Entropy of ternary arrays with restricted plaquette sums

Each site of the infinite square lattice holds 0, 1 or 2, and every 2×2 block must sum to 1, 2, 3 or 4. All such arrays have weight 1. Bound κ = lim Z^(1/N), where Z sums these weights on a rectangle of N sites with free boundaries. The entropy per site is ln κ.

Bounds are rounded outwards (lower ones down, upper ones up), and the gaps between them come from the printed numbers.

Let λₙ and μₙ be the growth factors of Z per row on an open strip and on a cylinder, with rows of n sites. Building Z column by column instead uses a matrix S that is symmetric, because the weights are mirror symmetric. Rayleigh's principle for S, with half of a strip as trial vector, gives κ^(n−m) ≥ λₙ/λₘ for odd m < n, and tr Sⁿ gives κⁿ ≤ μₙ for even n (Calkin–Wilf).

Each growth factor is the top eigenvalue of a transfer matrix T. Rows equivalent under spatial symmetry form one class, as do those joined by a slash, which continue alike. Entry (i, j) sums the weights of all rows of class j that can follow one of class i. Rows that are forbidden, or that nothing can follow, are left out.

Strip of 1, on 0, 1, 2: T = [1 1 1; 1 1 1; 1 1 1], so λ₁ = 3.
Strip of 2, on 00, 01, 02/11, 12, 22: T = [0 2 3 2 1; 1 2 3 2 0; 1 2 3 0 0; 1 2 0 0 0; 1 0 0 0 0] maps (45, 51, 44, 23, 7) to (287, 325, 279, 147, 45), so 279/44 ≤ λ₂ ≤ 45/7. Numerically, λ₂ ≈ 6.3620. Closing it changes nothing, so μ₂ = λ₂.
Strip of 3, on 000, 001, 002, 010/101, 011/102, 012, 020/111/202, 021/112, 022, 121/212, 122, 222: T = [0 0 0 2 4 2 3 4 2 2 2 1; 0 1 1 2 4 2 3 4 1 2 1 0; 0 1 1 2 4 1 3 2 1 0 0 0; 1 2 2 2 4 2 3 4 0 2 0 0; 1 2 2 2 4 1 3 2 0 0 0 0; 1 2 1 2 2 1 0 0 0 0 0 0; 1 2 2 2 4 0 3 0 0 0 0 0; 1 2 1 2 2 0 0 0 0 0 0 0; 1 1 1 0 0 0 0 0 0 0 0 0; 1 2 0 2 0 0 0 0 0 0 0 0; 1 1 0 0 0 0 0 0 0 0 0 0; 1 0 0 0 0 0 0 0 0 0 0 0] maps (136, 151, 126, 175, 152, 86, 136, 80, 27, 52, 19, 9) to (2063, 2285, 1916, 2652, 2302, 1304, 2056, 1218, 413, 788, 287, 136), so 287/19 ≤ λ₃ ≤ 413/27. Numerically, λ₃ ≈ 15.155.
Cylinder of 3, on 000, 001, 002, 011, 012, 022, 111, 112, 122, 222: T = [0 0 0 3 6 3 1 3 3 1; 0 2 2 3 6 1 1 3 1 0; 0 2 2 3 2 1 1 0 0 0; 1 3 3 3 4 0 1 1 0 0; 1 3 1 2 1 0 0 0 0 0; 1 1 1 0 0 0 0 0 0 0; 1 3 3 3 0 0 1 0 0 0; 1 3 0 1 0 0 0 0 0 0; 1 1 0 0 0 0 0 0 0 0; 1 0 0 0 0 0 0 0 0 0] maps (220, 281, 197, 285, 163, 57, 223, 110, 41, 18) to (2698, 3440, 2417, 3494, 1993, 698, 2732, 1348, 501, 220), so 501/41 ≤ μ₃ ≤ 2417/197. Numerically, μ₃ ≈ 12.250.
Cylinder of 4, on 0000, 0001, 0002, 0011, 0012, 0022, 0101, 0102/0111, 0112, 0121, 0122, 0202/1111, 0212/1112, 0222, 1122, 1212, 1222, 2222: T = [0 0 0 0 0 0 2 8 8 4 8 3 8 4 4 2 4 1; 0 1 1 2 4 2 2 8 8 4 4 3 8 1 2 2 1 0; 0 1 1 2 4 2 2 8 4 1 2 3 2 1 0 0 0 0; 0 2 2 3 6 1 2 8 6 2 2 3 4 0 1 0 0 0; 0 2 2 3 3 1 2 4 2 1 1 0 0 0 0 0 0 0; 0 2 2 1 2 1 0 0 0 0 0 0 0 0 0 0 0 0; 1 4 4 4 8 0 2 8 8 4 0 3 8 0 0 2 0 0; 1 4 4 4 4 0 2 8 4 1 0 3 2 0 0 0 0 0; 1 4 2 3 2 0 2 4 2 0 0 0 0 0 0 0 0 0; 1 4 1 2 2 0 2 2 0 1 0 0 0 0 0 0 0 0; 1 2 1 1 1 0 0 0 0 0 0 0 0 0 0 0 0 0; 1 4 4 4 0 0 2 8 0 0 0 3 0 0 0 0 0 0; 1 4 1 2 0 0 2 2 0 0 0 0 0 0 0 0 0 0; 1 1 1 0 0 0 0 0 0 0 0 0 0 0 0 0 0 0; 1 2 0 1 0 0 0 0 0 0 0 0 0 0 0 0 0 0; 1 4 0 0 0 0 2 0 0 0 0 0 0 0 0 0 0 0; 1 1 0 0 0 0 0 0 0 0 0 0 0 0 0 0 0 0; 1 0 0 0 0 0 0 0 0 0 0 0 0 0 0 0 0 0], so μ₄ ≈ 30.523.

Each eigenvalue lies between a Rayleigh quotient and the largest ratio (Tv)ᵢ/vᵢ of a positive vector (Collatz–Wielandt), and what follows uses those enclosures unrounded, or the exact values. The table takes the best m, and gives the least gap so far in ln κ over the entropy, Δ ≈ 0.850 per site.
n | m | κ ≥ | κ ≤ | gap/Δ | time
2 | 1 | 2.1206 | 2.5223 | 20% | <0.01 s
3 | 1 | 2.2475 | – | 14% | <0.01 s
4 | 3 | 2.3105 | 2.3505 | 2.0% | <0.01 s
5 | 3 | 2.3304 | – | 1.0% | <0.01 s
6 | 5 | 2.3333 | 2.3403 | 0.35% | 0.01 s
7 | 5 | 2.3374 | – | 0.15% | <0.01 s
8 | 7 | 2.3377 | 2.3392 | 0.075% | 0.09 s
9 | 7 | 2.33864 | – | 0.028% | 0.08 s
10 | 9 | 2.33871 | 2.33900 | 0.015% | 0.9 s
11 | 9 | 2.338896 | – | 0.0052% | 0.9 s
12 | 11 | 2.338911 | 2.338968 | 0.0029% | 12 s

Parity matters here: λ₃/λ₂ = 2.382 exceeds κ and μ₃^(1/3) = 2.305 is below κ. The trial vector may also weight the states 0, 1, 2 along each side of the strip: (8, 7, 4) lifts √(λ₃/λ₁) from 2.2475 to 2.3213, and (2, 2, 1) lifts √(λ₅/λ₃) from 2.33043 to 2.33867.

Altogether 0.849685 ≤ ln κ ≤ 0.849710. With activities exp(∓0.02) for state 2, μ₁₂ gives κ ≤ 2.332612 and κ ≤ 2.345406. By convexity, with κ ≥ 2.338911, its share ρ of the sites obeys 0.1348 ≤ ρ ≤ 0.1387.